The saturation field of the spin-(5/2, ½) XXZ two-leg ladder with biquadratic exchange

Each cell n ∈ ℤ has spins aₙ and bₙ of lengths 5/2 and ½ (ħ = 1), and

H = H₀ − h Sᶻ_total, with H₀ = Σₙ [aˣₙaˣₙ₊₁ + aʸₙaʸₙ₊₁ + bˣₙbˣₙ₊₁ + bʸₙbʸₙ₊₁ + 1.5 (aᶻₙaᶻₙ₊₁ + bᶻₙbᶻₙ₊₁) − 0.5 (aˣₙbˣₙ + aʸₙbʸₙ) − 0.75 aᶻₙbᶻₙ − 0.1 (aₙ·aₙ₊₁)²].

Bracket h_sat, the least h at which the polarized state is a ground state.

Bounds and percentage ranges are rounded outwards (lower ends down, upper ends up), but values after ≈ are rounded to the nearest. Excesses come from the printed numbers.

The polarized state has ⟨H₀⟩ = 1.5 × 25/4 + 1.5 × 1/4 − 0.75 × 5/4 − 0.1 × 625/16 = 4.90625 per cell. A magnon (one spin lowered by a step) of momentum k costs an eigenvalue of h + T, where the Hermitian matrix T has

T_aa = −3.375 + 1.25 cos k, T_bb = 0.375 + cos k, T_ab = −0.25√5.

With u = cos k, det(h + T) = h² + 2.25uh − 3h + 1.25u² − (93/32)u − 101/64. This is h² − 0.75h − 207/64 at k = 0 and h² − 5.25h + 165/64 at k = π. Over all k, the largest root in h occurs at k = π. Below it a magnon lowers the energy, so h_sat ≥ h₁ = (21 + 2√69)/8 ≈ 4.70166.

N magnons that change H₀ by E prove h_sat ≥ −E/N. A site named twice is lowered twice. On Bloch sums of the magnon pairs a₁a₁, a₁b₁, a₁a₂ and a₁a₃ with momentum 0, H₀ changes by [[−10.75, −0.5√2, 1.3√10, 0], [−0.5√2, −3.75, 0, 0], [1.3√10, 0, −7.6, 1.25], [0, 0, 1.25, −6.75]], with lowest level at most −13.6846, so h_sat ≥ 6.8423, above h₁. Each row below limits the span from the first magnon to the last, in sites ordered a₁, b₁, a₂, …, which cramps the larger N.

N | greatest span | states | momentum | mean span | h_sat ≥ | above h₁?
2 | 48 | 97 | 0 | 0.7 | 6.8587 | yes
3 | 24 | 601 | π | 1.3 | 7.9007 | yes
4 | 12 | 669 | 0 | 1.7 | 8.4283 | yes
5 | 8 | 513 | π | 1.8 | 8.5470 | yes
6 | 6 | 332 | 0 | 4.5 | 8.1517 | yes

The five magnons favour a₁a₁a₁a₁a₁ (39%), a₁a₂a₂a₂a₂ (11%) and a₁a₁a₁a₁a₂ (11%), with the rest spread over other configurations. A matrix-product state of bond dimension 16 has ⟨H₀⟩ ≤ −7.94739 and ⟨Sᶻ⟩ ≥ 1.51832 per cell, which gives h_sat ≥ (4.90625 + 7.94739)/(3 − 1.51832) ≥ 8.6750.

From above, H is the sum of the translates of

K = aˣ₁aˣ₂ + aʸ₁aʸ₂ + bˣ₁bˣ₂ + bʸ₁bʸ₂ + (3/2) (aᶻ₁aᶻ₂ + bᶻ₁bᶻ₂) − (1/4) (aˣ₁bˣ₁ + aʸ₁bʸ₁ + aˣ₂bˣ₂ + aʸ₂bʸ₂) − (3/8) (aᶻ₁bᶻ₁ + aᶻ₂bᶻ₂) − (1/10) (a₁·a₂)² − h[(1/2) (aᶻ₁ + aᶻ₂ + bᶻ₁ + bᶻ₂)],

whose polarized state lies below all its states with 1, 2, 3 and 4 magnons beyond h ≈ 4.702, 7.791, 9.333 and 9.629 respectively (no larger number needs more than the highest of these), so h_sat ≤ 9.629. Longer runs of sites, and added terms that cancel between translates, give these upper bounds:

best cluster tried of each length | equal shares | best terms added | excess over 8.6750 | time
a₁…b₂ | 9.629 | 9.629 | 11% | 0.1 s
a₁…a₃ | 12.194 | 9.078 | 4.6% | 1 s
b₁…a₄ | 12.198 | 9.078 | 4.6% | 4 s

So 8.6750 ≤ h_sat ≤ 9.078, which exceeds h₁ by 84.5 to 93.1%. The lower bound comes from the matrix-product state, and the upper from the row a₁…a₃, by separate certificates that are not printed.

With coupling g on (aₙ·aₙ₊₁)², and 2, 3 and 4 magnons kept within spans of only 32, 16 and 10 sites, which can understate or hide their binding:

g | h₁ | reached at | from 2 to 4 magnons | best upper bound on a₁…a₃
−0.05 | (36 + 3√109)/8 ≈ 8.4151 | k = π | 8.9965 (N = 4) | 9.3633
−0.15 | (3 + 6√6)/8 ≈ 2.2121 | k = 0 | 8.2618 (N = 4) | 9.3193
−0.2 | (3 + 6√6)/8 ≈ 2.2121 | k = 0 | 8.1689 (N = 4) | 9.5902
−0.3 | (3 + 6√6)/8 ≈ 2.2121 | k = 0 | 8.0516 (N = 4) | 10.2167
−0.4 | (3 + 6√6)/8 ≈ 2.2121 | k = 0 | 7.9699 (N = 4) | 10.9424